A sum of squares for a Heisenberg magnet on a graph of six sites and seven bonds

Site i has spin sᵢ and spin vector Sᵢ (ħ = 1). Enclose the lowest eigenvalue E₀ of
  (a) H = S₁·S₂ + S₁·S₃ + S₁·S₄ + S₂·S₅ + 2S₃·S₅ + S₄·S₅ + S₅·S₆, with all spins 1/2
  (b) H = 2S₁·S₂ + 5S₁·S₃ + 2S₁·S₄ + 3S₂·S₅ + 3S₃·S₅ + 5S₄·S₅ + 5S₅·S₆, with all spins 1/2

Bounds are rounded outwards (lower ones down, upper ones up). Percentages come from the rounded numbers as printed.

(a) The aim is to write the energy as a constant plus squares A†A, whose means cannot be negative. Write [i j] for 4Sᵢ·Sⱼ. For spins ½, [i j]² = 3 − 2[i j] and [i j][j k] + [j k][i j] = 2[i k]. H is unchanged by the site permutation (2 4). Average the ground state over the group that this generates, and write ≃ between operators that then have equal means. Let K = 4H ≃ 2[1 2] + [1 3] + 2[2 5] + 2[3 5] + [5 6], and take
  A₁ = 4[3 4] + 2[4 5] − [4 6]
    A₁² = 63 − 32[3 4] + 16[3 5] − 8[3 6] − 8[4 5] − 4[5 6] − 2[4 6] ≃ 63 − 32[2 3] + 16[3 5] − 8[3 6] − 8[2 5] − 4[5 6] − 2[2 6]
  A₂ = 5 + [1 2] + [1 3] + [1 4]
    A₂² = 34 + 8[1 2] + 8[1 3] + 8[1 4] + 2[2 3] + 2[2 4] + 2[3 4] ≃ 34 + 16[1 2] + 8[1 3] + 4[2 3] + 2[2 4]
  A₃ = 8 + [2 5] + 2[3 5] + [4 5] + [5 6]
    A₃² = 85 + 14[2 5] + 24[3 5] + 14[4 5] + 14[5 6] + 4[2 3] + 2[2 4] + 2[2 6] + 4[3 4] + 4[3 6] + 2[4 6] ≃ 85 + 28[2 5] + 24[3 5] + 14[5 6] + 8[2 3] + 2[2 4] + 4[2 6] + 4[3 6]
Let W = A₁² + 10A₂² + 6A₃², and compare it with the energy term by term:
operator | coefficient in W | in 80K
[1 2] | 10·16 = 160 | 160
[1 3] | 10·8 = 80 | 80
[2 5] | −8 + 6·28 = 160 | 160
[3 5] | 16 + 6·24 = 160 | 160
[5 6] | −4 + 6·14 = 80 | 80
[2 3] | −32 + 10·4 + 6·8 = 56 | 0
[3 6] | −8 + 6·4 = 16 | 0
[2 6] | −2 + 6·4 = 22 | 0
[2 4] | 10·2 + 6·2 = 32 | 0
1 | 63 + 10·34 + 6·85 = 913 | 0
So 80K ≃ W − 913 − 56[2 3] − 16[3 6] − 22[2 6] − 32[2 4]. As ⟨W⟩ ≥ 0 and each bracket is −3 or 1, 4E₀ ≥ (−913 − 56 − 16 − 22 − 32)/80 = −12.9875.

For an upper bound, take the state with
  S₂ + S₃ + S₄ (spin 3/2) and S₁ + S₅ (spin 1) coupled to spin 1/2 up, with scalar product −5/2 and ⟨S₁ᶻ⟩ = ⟨S₅ᶻ⟩ = −1/6, ⟨S₂ᶻ⟩ = ⟨S₃ᶻ⟩ = ⟨S₄ᶻ⟩ = 5/18
  S₆ᶻ = 1/2
In a group of sites at its largest spin p, Sᵢ acts as sᵢ/p times the group's spin, and an inner bond gives sᵢsⱼ. The moments follow from a rule: if spins p and q are coupled to total spin S with Sᶻ = S, the first has the mean z component [S(S+1) + p(p+1) − q(q+1)]/(2S + 2). A bond between separate factors of the state gives ⟨Sᵢᶻ⟩⟨Sⱼᶻ⟩. This gives ⟨H⟩ = −5/12 − 5/12 − 5/12 − 5/12 + 2·(−5/12) − 5/12 + (−1/6)·(1/2) = −3.

Hence −3.2469 ≤ E₀ ≤ −3, a gap of 8.2% of the trial energy's depth below the spectrum's mean (at 0). Numerically (uncertified) E₀ ≈ −3.1763, so the upper bound has 71% of the slack.

(b) Let K = 4H = 2[1 2] + 5[1 3] + 2[1 4] + 3[2 5] + 3[3 5] + 5[4 5] + 5[5 6], and take
  A₁ = 8 + [2 5] + [3 5] + 2[4 5] + 2[5 6]
    A₁² = 94 + 14[2 5] + 14[3 5] + 24[4 5] + 24[5 6] + 2[2 3] + 4[2 4] + 4[2 6] + 4[3 4] + 4[3 6] + 8[4 6]
  A₂ = 12 + 3[1 3] − 2[2 3] − 2[3 4]
    A₂² = 195 + 54[1 3] − 56[2 3] − 56[3 4] − 12[1 2] − 12[1 4] + 8[2 4]
  A₃ = 7 + [1 2] + 2[1 3] + [1 4]
    A₃² = 67 + 12[1 2] + 20[1 3] + 12[1 4] + 4[2 3] + 2[2 4] + 4[3 4]
Let W = 10A₁² + A₂² + 9A₃²:
operator | in W | in 48K
[1 2] | −12 + 9·12 = 96 | 96
[1 3] | 54 + 9·20 = 234 | 240
[1 4] | −12 + 9·12 = 96 | 96
[2 5] | 10·14 = 140 | 144
[3 5] | 10·14 = 140 | 144
[4 5] | 10·24 = 240 | 240
[5 6] | 10·24 = 240 | 240
[2 3] | 10·2 − 56 + 9·4 = 0 | 0
[2 4] | 10·4 + 8 + 9·2 = 66 | 0
[2 6] | 10·4 = 40 | 0
[3 4] | 10·4 − 56 + 9·4 = 20 | 0
[3 6] | 10·4 = 40 | 0
[4 6] | 10·8 = 80 | 0
1 | 10·94 + 195 + 9·67 = 1738 | 0
So 48K = W − 1738 + 6[1 3] + 4[2 5] + 4[3 5] − 66[2 4] − 40[2 6] − 20[3 4] − 40[3 6] − 80[4 6]. Thus 4E₀ ≥ (−1738 − 18 − 12 − 12 − 66 − 40 − 20 − 40 − 80)/48 = −1013/24 ≥ −42.2084.

For an upper bound, take the state with
  S₁ + S₅ (spin 1) and S₂ + S₃ + S₄ + S₆ (spin 2) coupled to spin 1 up, with scalar product −3 and ⟨S₁ᶻ⟩ = ⟨S₅ᶻ⟩ = −1/4, ⟨S₂ᶻ⟩ = ⟨S₃ᶻ⟩ = ⟨S₄ᶻ⟩ = ⟨S₆ᶻ⟩ = 3/8
This gives ⟨H⟩ = 2·(−3/8) + 5·(−3/8) + 2·(−3/8) + 3·(−3/8) + 3·(−3/8) + 5·(−3/8) + 5·(−3/8) = −75/8 = −9.375.

Hence −10.5521 ≤ E₀ ≤ −9.375, a gap of 13% of the trial energy's depth below the spectrum's mean (at 0). Numerically E₀ ≈ −10.1769, so the upper bound has 68% of the slack.